Weighted clusters for the mixed-spin (1/2, 1) Heisenberg model on the ruby lattice with centred squares, J = (1, 1, 1)

Spins 1/2 (A sites) and 1 (B sites) sit on the infinite ruby lattice with centred squares. Its 2D cell has nine sites (A1 to A6, B1 to B3), and A4(0,1) is A4 shifted by (0,1) cells. Each cell's 24 bonds form three symmetry classes:
class 1, J₁ = 1: A1–A3, A1–A5, A2–A4, A2–A6, A3–A5, A4–A6 (making triangles)
class 2, J₂ = 1: A1–A2, A1–A4(0,1), A2–A3(−1,0), A3–A6(0,1), A4–A5(−1,0), A5–A6 (making hexagons)
class 3, J₃ = 1: A1–B1, A1–B2, A2–B1, A2–B3(−1,0), A3–B2, A3–B3, A4–B2(0,−1), A4–B3(−1,0), A5–B1, A5–B3, A6–B1, A6–B2(0,−1) (spokes, making a connected net)
H = Σ J Sᵢ·Sⱼ counts each bond once, with ħ = 1. Bound the ground-state energy per site, e.

Bounds are rounded outwards (lower ones down, upper ones up). Unless stated otherwise, gaps and percentages come from the printed numbers.

Let c₁, c₂, c₃ be the means of ⟨S·S⟩ over each class. Then e = (2/3)c₁ + (2/3)c₂ + (4/3)c₃. Adding angular momenta shows 2c₁ + 2c₂ ≥ −3/2 on a four-arm star (A1, A2, A3, A5, A4(0,1)) and c₁ + c₂ + 3c₃ ≥ −2 on a braced square (A1, B1, A2, A5). Multiplying by 1/9 and 4/9 and summing gives e ≥ −1.0556.

Any state bounds e from above. These repeat a unit along the given cell vectors, perhaps with commuting or disjoint gates on top, so that interval arithmetic can evaluate them on the infinite lattice.
optimized unit | repeated by | e ≤
nine unentangled spins | (1,0) (0,1) | −0.5 + 10⁻⁶
nine spins with 24 commuting gates exp(−iθSᶻSᶻ), one a bond, in local axes | (1,0) (0,1) | −0.6586
one 9-site cluster | (1,0) (0,1) | −0.6653
one 9-site cluster joined by two 4-site gates | (1,0) (0,1) | −0.7101

For Anderson's cluster bound, spread one cell's total couplings, 6 for c₁, 6 for c₂ and 12 for c₃, over the matching terms in a cluster, to make an operator W. Averaged over its symmetry copies, ⟨W⟩ = 9e in the ground state, so e ≥ λ/9 for its lowest eigenvalue λ. The weights can be tuned, and other terms added with weights that cancel over equivalent places, since neither changes that average. These are six of 50 clusters tried with tuned weights, each the best trade-off of bound and simplicity in its size range, except V, picked as a weaker contrast:
I, A1 with two of its six neighbours and three further sites: A1, A3, A5, B3, A2(1,0), A4(1,0)
II, A1 with its six neighbours: A1, A3, A5, B1, B2, A2, A4(0,1)
III, a class-3 bond with its six neighbours and one further site: A1, B1, A5, A2, A6, A3, B2, A4(0,1), B3
IV, a class-3 bond with its six neighbours and three further sites: A1, B1, A5, A2, A6, A3, B2, A4(0,1), A6(0,1), B3, A4(1,0)
V, B1 with its four neighbours and eight further sites: B1, A1, A2, A5, A6, A3(−1,0), A3(0,−1), A4(1,0), A4(0,1), A1(1,−1), A2(1,−1), A5(−1,1), A6(−1,1)
VI, a class-1 bond with seven of its eight neighbours and five further sites: A1, A3, A5, A4(0,1), A6(0,1), A2(0,1), B1, B3, A2, A2(1,0), A6, A4(1,0), A5(0,1), A5(−1,1)

The table has certified lower bounds on e, with the number of free weights in brackets. The gap is from a row's best bound to the best trial state's energy, relative to that energy's magnitude, 0.7101.
cluster | sites | bonds by class | equal weights | tuned weights | added pair terms | added four-site terms | gap | seconds
I | 6 | 4+2+4 | −0.9359 | −0.9296 (3) | none free | −0.9252 (6) | 30% | <0.1
II | 7 | 3+2+6 | −0.9800 | −0.8173 (3) | none free | −0.8171 (4) | 15% | <0.1
III | 9 | 4+3+9 | −0.9039 | −0.8007 (13) | −0.7903 (27) | not run | 11% | 0.7
IV | 11 | 5+5+11 | −0.8770 | −0.7799 (18) | −0.7760 (45) | not run | 9.3% | 3
V | 13 | 2+12+4 | −1.0586 | −0.9544 (3) | −0.9478 (6) | not run | 33% | 1
VI | 14 | 8+8+8 | −1.0265 | −0.8164 (10) | −0.7908 (27) | not run | 11% | 29
On IV, tuned weights close 58% of the gap from −0.8770 and added pair terms 2.3%. The 11 sites of IV beat the 13 of V by 0.1718.

Number the sites of III from 1 to 9. Each row's terms share its weight evenly.
for | terms | equal weight | mean in a ground state of that W | tuned weight
c₁ | 1–3 | 1.5 | −0.211 | 2.237
c₁ | 1–6 | 1.5 | −0.140 | 1.965
c₁ | 3–6 | 1.5 | 0.107 | 1.938
c₁ | 4–5 | 1.5 | −0.252 | −0.14
c₂ | 1–4 | 2 | −0.306 | 2.409
c₂ | 1–8 | 2 | −0.184 | 2.399
c₂ | 3–5 | 2 | −0.214 | 1.192
c₃ | 1–2 | 4/3 | −0.413 | 2.739
c₃ | 1–7 | 4/3 | 0.137 | 2.548
c₃ | 2–3 | 4/3 | −0.348 | 1.787
c₃ | 2–4 | 4/3 | −0.392 | 0.773
c₃ | 2–5 | 4/3 | −0.564 | 0.333
c₃ | 3–9 | 4/3 | −0.610 | 1.289
c₃ | 6–7 | 4/3 | −0.720 | 0.912
c₃ | 6–9 | 4/3 | −0.680 | 0.855
c₃ | 7–8 | 4/3 | −0.897 | 0.764
Equal weights let c₃ be −0.897 on 7–8 but 0.137 on the equivalent 1–7. Tuning gives these two terms the weights 0.76 and 2.5, and both means become −0.494 in a mixture of the tuned W's lowest states. For total Sᶻ = 0, 1, 2, 3, 4, W's lowest levels are −7.2063, −7.2063, −7.2061, −7.2061, −6.5402, and no other sector goes below the least of them. With these rounded weights, interval Cholesky factorization proves W ≥ −7.2064, so e ≥ −0.8008. The table's −0.8007 comes from a separate certificate, with the weights tuned to seven decimals.

That optimum still tells apart operators that the lattice makes equivalent. Added terms equalize the sets (a), (b) and (c) in turn, each the best of up to four tried, using six of the 14 further free weights.
set | added terms | mean just before its turn | weight
(a) | S·S on 2–7 | 0.058 | 0.31
(a) | S·S on 2–9 | −0.248 | −0.08
(a) | S·S on 7–9 | −0.392 | −0.23
(b) | S·S on 3–8 | −0.003 | 0.24
(b) | S·S on 4–6 | −0.015 | 0.03
(b) | S·S on 5–6 | −0.070 | −0.27
(c) | S·S on 4–9 | −0.402 | 0.04
(c) | S·S on 5–7 | −0.497 | −0.11
(c) | S·S on 8–9 | −0.350 | 0.07
The 16 earlier weights are now 2.51, 2.33, 1.24, −0.08, 2.7, 2.53, 0.77, 3.42, 3.12, 1.38, 0.96, 0.39, 0.81, 0.68, 0.44, 0.8. With this rounding, W ≥ −7.1241, so e ≥ −0.7916, a gain of 0.0092. With unrounded weights, the three steps bring 88%, 4% and 8% of the gain. The table's −0.7903 comes from a separate certificate, with all 27 free weights tuned to seven decimals.

The best lower bound is the table's entry for IV with added pair terms, whose certificate isn't printed. So −0.7760 ≤ e ≤ −0.7101, which is 0.2101 to 0.2760 below the unentangled state's −0.5. Diagonalizing 9 sites with periods (1,0) (0,1) gives an uncertified −0.7796, which the lower bound rules out for the infinite lattice.
uncertified mean | optimum of cluster IV | best trial state | difference × coefficient in e
c₁ | −0.0779 | −0.0907 | −0.0085
c₂ | −0.0885 | −0.0832 | 0.0035
c₃ | −0.4987 | −0.4456 | 0.0708
The last column adds up to 0.0658, which differs from cluster IV's gap of 0.0659 owing to rounding.

Retuning cluster IV, without added terms, at other values of J₂ gives these bounds, beside its uncertified means:
J₂ | e ≥ | c₁ | c₂ | c₃
0.25 | −0.7861 | 0.07 | 0.10 | −0.64
0.5 | −0.7746 | 0.02 | 0.05 | −0.60
0.75 | −0.7714 | −0.03 | −0.02 | −0.56
1.25 | −0.8010 | −0.12 | −0.16 | −0.44
1.5 | −0.8317 | −0.14 | −0.21 | −0.40
2 | −0.9118 | −0.15 | −0.28 | −0.33
Used as a trial state at another J₂, the original ground state has energy e + ((2/3)c₂)(J₂ − 1), which can't be below that row's bound. Since e ≤ −0.7101, J₂ = 2 gives c₂ ≥ (−0.9118 + 0.7101)/(2/3) ≥ −0.303 and J₂ = 0.25 gives c₂ ≤ (−0.7861 + 0.7101)/(−0.5) ≤ 0.152.